⁴⁷V in the s1/2–d3/2–f7/2 shell model with a surface delta force

⁴⁷V is modelled as nine protons and ten neutrons outside an inert ²⁸Si core, in the finite basis of the orbits 1s1/2, 0d3/2 and 0f7/2 at ε = 0, 1.3 and 3.6 MeV. They interact only through the surface delta force −4πA δ(Ω₁₂), with all radial integrals set to 1 and A = 0.3 MeV for pairs of isospin 0 and 0.5 MeV for isospin 1. Bound the ground-state energy E, the lowest of 164,669 levels.

Bounds are rounded outwards (lower ones down, upper ones up). Gaps come from the printed numbers, and each set of other percentages is rounded to sum to 100%, counting any unlisted rest.

Some diagonal elements of the interaction V, in MeV:
d3/2–d3/2, J = 0…3: −1.00, −0.36, −0.20, −0.36
d3/2–f7/2, J = 2…5: −1.03, −0.34, −0.23, −0.44 (T = 0) and 0, −0.19, 0, −0.61 (T = 1)
f7/2–f7/2, J = 0…7: −2.00, −0.63, −0.48, −0.30, −0.23, −0.28, −0.12, −0.49
Between J = 0 pairs in s1/2, d3/2, f7/2, V ≈ [−0.50, −0.71, −1.00; −0.71, −1.00, −1.41; −1.00, −1.41, −2.00].

Average over all determinants of protons (s1/2)² (d3/2)⁴ (f7/2)³, neutrons (s1/2)² (d3/2)⁴ (f7/2)⁴. Pair counts times means of the unrounded V, isospin 0 then 1, are 3·(−0.3000) + 3·(−0.5000) for s1/2–s1/2, 8·(−0.4500) + 24·(−0.2500) for s1/2–d3/2, 7·(−0.4500) + 21·(−0.2500) for s1/2–f7/2, 10·(−0.3600) + 18·(−0.3333) for d3/2–d3/2, 14·(−0.4500) + 42·(−0.2500) for d3/2–f7/2 and 6.75·(−0.4000) + 14.25·(−0.2857) for f7/2–f7/2. With Σε = 35.6, this centroid gives E ≤ −17.97.

H is the sum over 171 pairs of V + (ε₁ + ε₂)/18, whose lowest eigenvalues, with their (J, T), are at least −3.238 (0⁺, 1), −1.160 (1⁺, 0), −0.867 (2⁺, 1) and −0.757 (2⁻, 0). So E ≥ 171·(−3.238) ≥ −553.70. By Sasaki's bound one pair state holds at most (19 − 1)/2 = 9 pairs, so filling the multiplets gives E ≥ 27·(−3.238) + 27·(−1.160) + 117·(−0.867) ≥ −220.19.

Minimizing ⟨H⟩ over two-body density matrices that obey necessary conditions gives a lower bound. Coupled to good angular momentum, the matrix has 47 entries, with ⟨T²⟩ ≥ 3/4. D, Q and G require ⟨O†O⟩ ≥ 0 for O = aa, a†a† and a†a, and T1 and T2 require ⟨O†O + OO†⟩ ≥ 0 for a†a†a† and a†a†a, in blocks labelled by the rank, parity and isospin of O. Where a row's optimum clearly violates a block not yet imposed, one is named.
conditions | blocks, largest size | E ≥ | gap | violated eigenvalue | time
D | 18, 4 | −553.59 | 8812% | G(1⁺, 0): −13 | 20 ms
DQ | 36, 4 | −123.07 | 1649% | G(1⁺, 0): −2.6 | 30 ms
DG | 42, 5 | −29.48 | 92% | Q(3⁻, 0): −0.28 | 40 ms
DQG | 60, 5 | −27.97 | 66% | T2(3/2⁻, 1/2): −0.21 | 40 ms
+T1 | 93, 13 | −27.85 | 64% | T2(3/2⁻, 1/2): −0.11 | 90 ms
+T2 | 132, 38 | −25.98 | 33% | – | 0.3 s
From above, Hartree–Fock (0.3 s) gives −20.05 and diagonalization in the better parity sector (82,315 states, 18 s) gives −23.98. So −25.98 ≤ E ≤ −23.98 MeV, with the lower bound from the +T2 row, whose own certificate isn't printed. Gaps to that upper bound are shares of 6.01 MeV, the trial state's gain below the centroid.

In the trial state, the DQG certificate's squares make up its gap of 3.99 MeV (G 77%, Q 23%). Of its 24 G blocks, these matter most. Listed, from unrounded values, are the lowest eigenvalue at the DQ optimum, the MeV lost if the block is dropped, its squares' value in the trial state, and the main transitions in its leading square.
block | eigenvalue | loss | value | transitions
(3⁺, 0) | −2.60 | 3.2 | 0.35 | 97% f7/2→f7/2
(1⁺, 0) | −2.60 | 3.2 | 0.33 | 33% s1/2→s1/2, 23% f7/2→f7/2, 23% d3/2→s1/2
(5⁺, 0) | −2.60 | 2.5 | 0.32 | 100% f7/2→f7/2
(1⁺, 1) | −0.62 | 1.2 | 0.76 | 41% f7/2→f7/2, 21% d3/2→d3/2, 19% d3/2→s1/2
(3⁻, 0) | −2.21 | 0.89 | 0.25 | 47% f7/2→s1/2, 30% f7/2→d3/2, 12% s1/2→f7/2
(2⁻, 0) | −2.21 | 0.72 | 0.13 | 80% f7/2→d3/2, 20% d3/2→f7/2
(2⁻, 1) | −0.52 | 0.38 | 0.38 | 86% f7/2→d3/2, 14% d3/2→f7/2
(5⁻, 0) | −2.21 | 0.28 | 0.13 | 75% f7/2→d3/2, 25% d3/2→f7/2

The orbits' occupations (uncertified), and the number of pairs in the fullest J = 0 isotriplet, with I the total spin:
optimum | s1/2 | d3/2 | f7/2 | pairs | ⟨I²⟩
DQ | 3.09 | 5.86 | 10.05 | 37.01 | −716.5
DQG | 3.65 | 6.89 | 8.46 | 4.47 | 0.4
+T1 | 3.62 | 6.81 | 8.57 | 4.51 | 0.4
+T2 | 3.80 | 7.21 | 7.99 | 4.10 | 1.8
Hartree–Fock | 4.00 | 8.00 | 7.00 | 3.00 | 27.2
diagonalization | 3.85 | 7.44 | 7.71 | 3.68 | 15.8

With ⟨H⟩ ≤ −23.98 added, the last rung proves that the lowest state has, on average, 2.80 to 4.00 nucleons in s1/2, 5.56 to 8.00 in d3/2 and 7.03 to 9.78 in f7/2.